Exactly solvable pieces for the SU(5) Heisenberg model on the triangle-decorated lonsdaleite lattice, J = (1, 1, 1, 1)

SU(5) spins, each with five colours, sit on the infinite lonsdaleite lattice with an extra site joined to both ends of every bond. Its 3D cell has twelve sites (A1 to A4, B1 to B6, C1, C2), and A4(−1,0,0) is A4 shifted by (−1,0,0) cells. Each cell's 24 bonds form four symmetry classes:
class 1, J₁ = 1: A1–A4, A1–A4(−1,0,0), A1–A4(0,1,0), A2–A3, A2–A3(−1,0,0), A2–A3(0,1,0) (original bonds, making sheets)
class 2, J₂ = 1: A1–B1, A1–B2, A1–B5, A2–B3, A2–B4, A2–B6, A3–B3, A3–B4(0,−1,0), A3–B6(1,0,0), A4–B1(0,−1,0), A4–B2, A4–B5(1,0,0) (making sheets)
class 3, J₃ = 1: A1–A2, A3–A4(0,0,1) (original bonds, making dimers)
class 4, J₄ = 1: A1–C1, A2–C1, A3–C2, A4–C2(0,0,−1) (making three-site paths)
H = Σ J Pᵢⱼ counts each bond once, and Pᵢⱼ swaps two sites' colours. Bound the ground-state energy per site, e.

Decimal bounds are rounded outwards (lower ones down, upper ones up). Gaps and percentages come from the printed numbers.

Let pₖ be the mean of ⟨P⟩ over class k. The classes have 1/2, 1, 1/6 and 1/3 bonds per site, so e = (1/2)p₁ + p₂ + (1/6)p₃ + (1/3)p₄. An operator inequality on a small piece, averaged over its symmetry copies, constrains p₁, p₂, p₃ and p₄ in any state. Minimizing e under such constraints gives a lower bound. A piece's sites are numbered as listed. The sum C of all swaps within a set equals Σ (column − row) over the boxes of its Young diagram, which has at most five rows, and subsets' diagrams combine by the Littlewood–Richardson rule. Diagrams are given by row lengths, in the order of the C terms.

Single bonds allow −1 ≤ p₁, p₂, p₃, p₄ ≤ 1, so e ≥ −2, with the optimum p = (−1, −1, −1, −1).

Stars.
(a) On the five-arm star {A1, A2, B1, B2, B5, C1}, P₁₂+P₁₃+P₁₄+P₁₅+P₁₆ = C(1…6) − C(2…6) has minimum −4, at [2,1⁴] [2,1³] (C = −9, −5), and next −3, for example at [2,2,1,1] [2,2,1] (C = −5, −2). Its bonds 1–3, 1–4, 1–5 (class 2), 1–2 (class 3) and 1–6 (class 4) give 3p₂ + p₃ + p₄ ≥ −4, which the last optimum's −5 violates.
(b) On the seven-arm star {A1, A4, B1, B2, B5, C1, A4(−1,0,0), A4(0,1,0)}, P₁₂+P₁₃+P₁₄+P₁₅+P₁₆+P₁₇+P₁₈ = C(1…8) − C(2…8) has minimum −4, at [2³,1,1] [2³,1] (C = −10, −6), [3,2,1³] [3,2,1,1] (C = −7, −3) and [4,1⁴] [4,1³] (C = −4, 0), and next −3. Its bonds 1–2, 1–7, 1–8 (class 1), 1–3, 1–4, 1–5 (class 2) and 1–6 (class 4) give 3p₁ + 3p₂ + p₄ ≥ −4, which the last optimum's −7 violates.
By (a) and (b), e = (1/6)(3p₂ + p₃ + p₄) + (1/6)(3p₁ + 3p₂ + p₄) ≥ −2/3 − 2/3 = −4/3, now at p = (0, −1, 0, −1).

Simplices gain nothing, as p = (0, −1, 0, −1) still satisfies both inequalities kept for these pieces: p₁ + 2p₂ ≥ −3, from equal weights on the triangle {A1, A4, B2}; and p₃ + 2p₄ ≥ −3, from equal weights on the triangle {A1, A2, C1}.

Pieces with weighted inner bonds.
(c) On the triangle {B1, A1, A4(0,1,0)}, 2(P₁₂+P₁₃) − P₂₃ = 2C(1…3) − 3C(2,3) has minimum −3, at [1³] [1,1] (C = −3, −1) and [2,1] [2] (C = 0, 1), and next 3, for example at [2,1] [1,1] (C = 0, −1). Its bonds 2–3 (class 1) and 1–2, 1–3 (class 2), counted with their weights, give −p₁ + 4p₂ ≥ −3, which the last optimum's −4 violates.
(d) The triangle {C1, A1, A2} has the levels of (c). Its bonds 2–3 (class 3) and 1–2, 1–3 (class 4), counted with their weights, give −p₃ + 4p₄ ≥ −3, which the last optimum's −4 violates.
The new optimum also rests on a piece of an earlier kind.
(e) On the eight-arm star {A1, A2, A4, B1, B2, B5, C1, A4(−1,0,0), A4(0,1,0)}, P₁₂+P₁₃+P₁₄+P₁₅+P₁₆+P₁₇+P₁₈+P₁₉ = C(1…9) − C(2…9) has minimum −4, at [2⁴,1] [2⁴] (C = −12, −8), [3,2,2,1,1] [3,2,2,1] (C = −8, −4), [3,3,1³] [3,3,1,1] (C = −6, −2) and others, and next −3. Its bonds 1–3, 1–8, 1–9 (class 1), 1–4, 1–5, 1–6 (class 2), 1–2 (class 3) and 1–7 (class 4) give 3p₁ + 3p₂ + p₃ + p₄ ≥ −4, which the last optimum's −4 just meets.
By (e), (c) and (d), e = (1/5)(3p₁ + 3p₂ + p₃ + p₄) + (1/10)(−p₁ + 4p₂) + (1/30)(−p₃ + 4p₄) ≥ −4/5 − 3/10 − 1/10 = −6/5, now at p = (−4/15, −49/60, 0, −3/4).

Trial states give upper bounds.
A group of n sites, antisymmetrized in n colours, has P = −1 inside. Between groups of n and m sites with s colours in common, ⟨P⟩ = s/(nm).
Colour {A1, A4, B2, B5, C1} with 1,2,3,4,5, {A2, B4, B6, A3(0,1,0), C2(0,1,0)} with 1,2,3,4,5, {B1} with 1 and {B3} with 1, and repeat in every cell. Then p₁ = (2 × (−1) + 4 × 1/5)/6 = −1/5, p₂ = (6 × (−1) + 6 × 1/5)/12 = −2/5, p₃ = 1/5 and p₄ = (2 × (−1) + 2 × 1/5)/4 = −2/5, so e ≤ −3/5 = −0.6.
Random colours have e = 2/5, and the trial state gains 1 on that.

Each row keeps the pieces above it, except in the last column. Gaps run from the exact fractions above to the −3/5 of the trial state, relative to that gain.
pieces added | inequalities kept for these pieces (the strongest for each left side) | e ≥ | gap | e ≥ from these and single bonds
single bonds | 8 | −2.0000 | 140% | −2.0000
stars | 37 | −1.3334 | 73% | −1.3334
simplices | 2 | −1.3334 | 73% | −2.0000
pieces with weighted inner bonds | 51 | −1.2000 | 60% | −2.0000
Of the inequalities kept in all rows together, 83 aren't printed above, as no bound in the table needs them.

So −1.2000 ≤ e ≤ −0.6000. The trial state leaves slack 2 in (e), 8/5 in (c) and 6/5 in (d). Multiplied by 1/5, 1/10 and 1/30, that is 67%, 27% and 7% of the gap of 3/5 (101% in all, owing to rounding). With e ≤ −3/5, single bonds and the lettered inequalities force p₁ ≤ 0.867; −0.934 ≤ p₂ ≤ 0.400.

With unweighted pieces alone, the bound depends on the number of colours as follows:
colours | inequalities that decide | e ≥
2 | p₁ + 2p₂ ≥ 0 (triangle); p₃ + 2p₄ ≥ 0 (triangle) | 0
3 | 3p₂ + p₃ + p₄ ≥ −2 (five-arm star); 3p₁ + 3p₂ + p₄ ≥ −2 (seven-arm star) | −2/3
4 | 3p₂ + p₃ + p₄ ≥ −3 (five-arm star); 3p₁ + 3p₂ + p₄ ≥ −3 (seven-arm star) | −1
5 | 3p₂ + p₃ + p₄ ≥ −4 (five-arm star); 3p₁ + 3p₂ + p₄ ≥ −4 (seven-arm star) | −4/3
6 | p₂ ≥ −1 (bond); p₄ ≥ −1 (bond); 3p₁ + 3p₂ + p₃ + p₄ ≥ −5 (eight-arm star) | −3/2
8 | p₂ ≥ −1 (bond); p₄ ≥ −1 (bond); 3p₁ + 3p₂ + p₃ + p₄ ≥ −7 (eight-arm star) | −11/6